A one-dimensional cluster A₄B₂ with contact forces

The real line holds four bosons A of mass 5 and two bosons B of mass 3. H = Σpᵢ²/2mᵢ + Σgᵢⱼδ(xᵢ − xⱼ) over 15 pairs (ħ = 1), where g(AA) = −3, g(AB) = −4 and g(BB) = −3. Is A₄B₂ stable, and where is the bottom E of its spectrum?

Decimal bounds, including those on the margin of stability, are rounded outwards (lower ones down, upper ones up). Percentages come from the printed bounds.

A pair of reduced mass μ has the cusp exp(−κ|x|), with κ = −μg: κ(AA) = 3 × 5/2 = 15/2, κ(AB) = 4 × 15/8 = 15/2 and κ(BB) = 3 × 3/2 = 9/2. So A₂ is bound at −½ × 15/2 × 3 = −45/4, AB is bound at −½ × 15/2 × 4 = −15 and B₂ is bound at −½ × 9/2 × 3 = −27/4.

Hall–Post: the internal kinetic energy is the sum of the pairs' relative ones with weights (mᵢ + mⱼ)/26, and each weight divides that pair's energy. That gives E ≥ −6 × (45/4)/(5/13) − 8 × 15/(4/13) − (27/4)/(3/13) = −2379/4 = −594.7500.

Barta: E is at least the least Hψ/ψ of any positive ψ. The product ψ of the 15 cusps cancels every δ, and decays in each gap at the rate a = Σκ of the pairs spanning it. With vᵢ = −∂ᵢ ln ψ/mᵢ, the nine orderings up to reflection have
ordering | a | v | Hψ/ψ = −Σ½mv² | probability
AAAABB | 75/2, 60, 135/2, 60, 69/2 | −15/2, −9/2, −3/2, 3/2, 17/2, 23/2 | −2037/4 | 0.1259
AAABAB | 75/2, 60, 135/2, 57, 69/2 | −15/2, −9/2, −3/2, 7/2, 9/2, 23/2 | −1857/4 | 0.1326
AAABBA | 75/2, 60, 135/2, 57, 75/2 | −15/2, −9/2, −3/2, 7/2, 13/2, 15/2 | −1677/4 | 0.1220
AABAAB | 75/2, 60, 129/2, 57, 69/2 | −15/2, −9/2, −3/2, 3/2, 9/2, 23/2 | −1797/4 | 0.1387
AABABA | 75/2, 60, 129/2, 57, 75/2 | −15/2, −9/2, −3/2, 3/2, 13/2, 15/2 | −1617/4 | 0.1276
AABBAA | 75/2, 60, 129/2, 60, 75/2 | −15/2, −9/2, −3/2, 3/2, 9/2, 15/2 | −1557/4 | 0.0606
ABAAAB | 75/2, 57, 129/2, 57, 69/2 | −15/2, −13/2, −3/2, 3/2, 9/2, 23/2 | −1857/4 | 0.1460
ABAABA | 75/2, 57, 129/2, 57, 75/2 | −15/2, −13/2, −3/2, 3/2, 13/2, 15/2 | −1677/4 | 0.0672
BAAAAB | 69/2, 57, 129/2, 57, 69/2 | −23/2, −9/2, −3/2, 3/2, 9/2, 23/2 | −2037/4 | 0.0794
The least value, in AAAABB and BAAAAB, proves E ≥ −2037/4 = −509.2500. The probabilities go as 1/Πa, halved for AABBAA, ABAABA and BAAAAB with no separate mirror image, and averaging with their unrounded values gives E ≤ −450.6920.

The v need not be a gradient. Squaring ∂ᵢ + mᵢvᵢ proves E ≥ −max Σ½mv² whenever the separation speeds of two neighbours, before and after their exchange, add up to at least −2g: 6 for AA, 8 for AB and 6 for BB. The optimum rounds to this, with v reversed and negated in mirror images.
ordering | v | Σ½mv²
AAAABB | −7.27, −4.27, −1.27, 1.73, 7.75, 10.75 | 452.6665
AAABAB | −7.49, −4.49, −1.49, 3.1, 5.08, 10.88 | 452.69335
AAABBA | −7.64, −4.64, −1.64, 3.15, 6.15, 8.35 | 452.39575
AABAAB | −7.71, −4.71, −1.5, 1.91, 4.91, 10.84 | 453.0944
AABABA | −7.88, −4.88, −1.52, 1.69, 6.18, 8.25 | 452.8227
AABBAA | −8.01, −5.01, −1.5, 1.5, 5.01, 8.01 | 453.051
ABAAAB | −7.93, −6.08, −1.29, 1.71, 4.71, 10.74 | 452.614
ABAABA | −8.11, −6.14, −1.5, 1.5, 6.14, 8.11 | 453.2093
BAAAAB | −10.65, −4.5, −1.5, 1.5, 4.5, 10.65 | 452.7675
In ABAAAB, for instance, AB has 1.85 + 6.15 = 8 with BAAAAB, BA has 4.79 + 3.21 = 8 with AABAAB, AA has 2 × 3 = 6 and AB has 6.03 + 1.97 = 8 with ABAABA. Hence E ≥ −453.2093.

For an upper bound, let the rate in a gap depend freely on the two groups that it separates: a = 38.8 for A–A₃B₂, 32.8 for B–A₄B, 61.2 for A₂–A₂B₂, 57.3 for AB–A₃B, 57 for B₂–A₄, 67.3 for A₃–AB₂ and 65.4 for A₂B–A₂B.
ordering | probability | v | Σ½mv² | contacts Σga
AAAABB | 0.1364 | −7.76, −4.48, −1.22, 2.06, 121/15, 164/15 | 492.0 | −116.4 − 183.6 − 201.9 − 228 − 98.4 = −828.3
AAABAB | 0.1357 | −7.76, −4.48, −1.22, 10/3, 4.9, 164/15 | 460.4 | −116.4 − 183.6 − 269.2 − 229.2 − 131.2 = −929.6
AAABBA | 0.1147 | −7.76, −4.48, −1.22, 10/3, 37/6, 7.76 | 428.7 | −116.4 − 183.6 − 269.2 − 171.9 − 155.2 = −896.3
AABAAB | 0.1396 | −7.76, −4.48, −1.4, 1.62, 4.9, 164/15 | 449.6 | −116.4 − 244.8 − 261.6 − 171.9 − 131.2 = −925.9
AABABA | 0.1180 | −7.76, −4.48, −1.4, 1.62, 37/6, 7.76 | 417.8 | −116.4 − 244.8 − 261.6 − 229.2 − 155.2 = −1007.2
AABBAA | 0.0553 | −7.76, −4.48, −1.4, 1.4, 4.48, 7.76 | 407.3 | −116.4 − 244.8 − 196.2 − 244.8 − 116.4 = −918.6
ABAAAB | 0.1491 | −7.76, −37/6, −1.62, 1.62, 4.9, 164/15 | 460.0 | −155.2 − 229.2 − 196.2 − 171.9 − 131.2 = −883.7
ABAABA | 0.0630 | −7.76, −37/6, −1.62, 1.62, 37/6, 7.76 | 428.3 | −155.2 − 229.2 − 196.2 − 229.2 − 155.2 = −965
BAAAAB | 0.0882 | −164/15, −4.9, −1.62, 1.62, 4.9, 164/15 | 491.8 | −131.2 − 171.9 − 196.2 − 171.9 − 131.2 = −802.4
The unrounded entries give E ≤ −451.8768, and sums of 3, 8 and 24 such functions, which lack in–out correlation between identical particles, give −451.9261, −452.0268 and −452.0765 (0.65 s).

Against E ≤ −452.0765, relative gaps are 32% for Hall–Post, 13% for Barta and 0.15% for the unrounded v, whose bound is −452.7719 (10 ms). Uncertified, the optimum's multipliers (and the trial state) give probability 0.151 (0.150) to ABAAAB, 0.141 (0.139) to AABAAB and 0.145 (0.138) to AAAABB, the trial state's three likeliest orderings, while ⟨δ⟩ is 17.89 (18.02) for AA, 16.85 (16.73) for AB and 14.78 (14.67) for BB.

The same bound on the fragments gives thresholds of at least −259.9648 for A + A₃B₂, at least −256.2156 for B + A₄B, at least −146.9181 for AB + A₃B, at least −140.0079 for A₂ + A₂B₂, −477/4 for B₂ + A₄, at least −110.5126 for A₂B + A₂B and −93 for A₃ + AB₂. So A₄B₂ is stable, by at least 192.1117, or about 42% of |E|.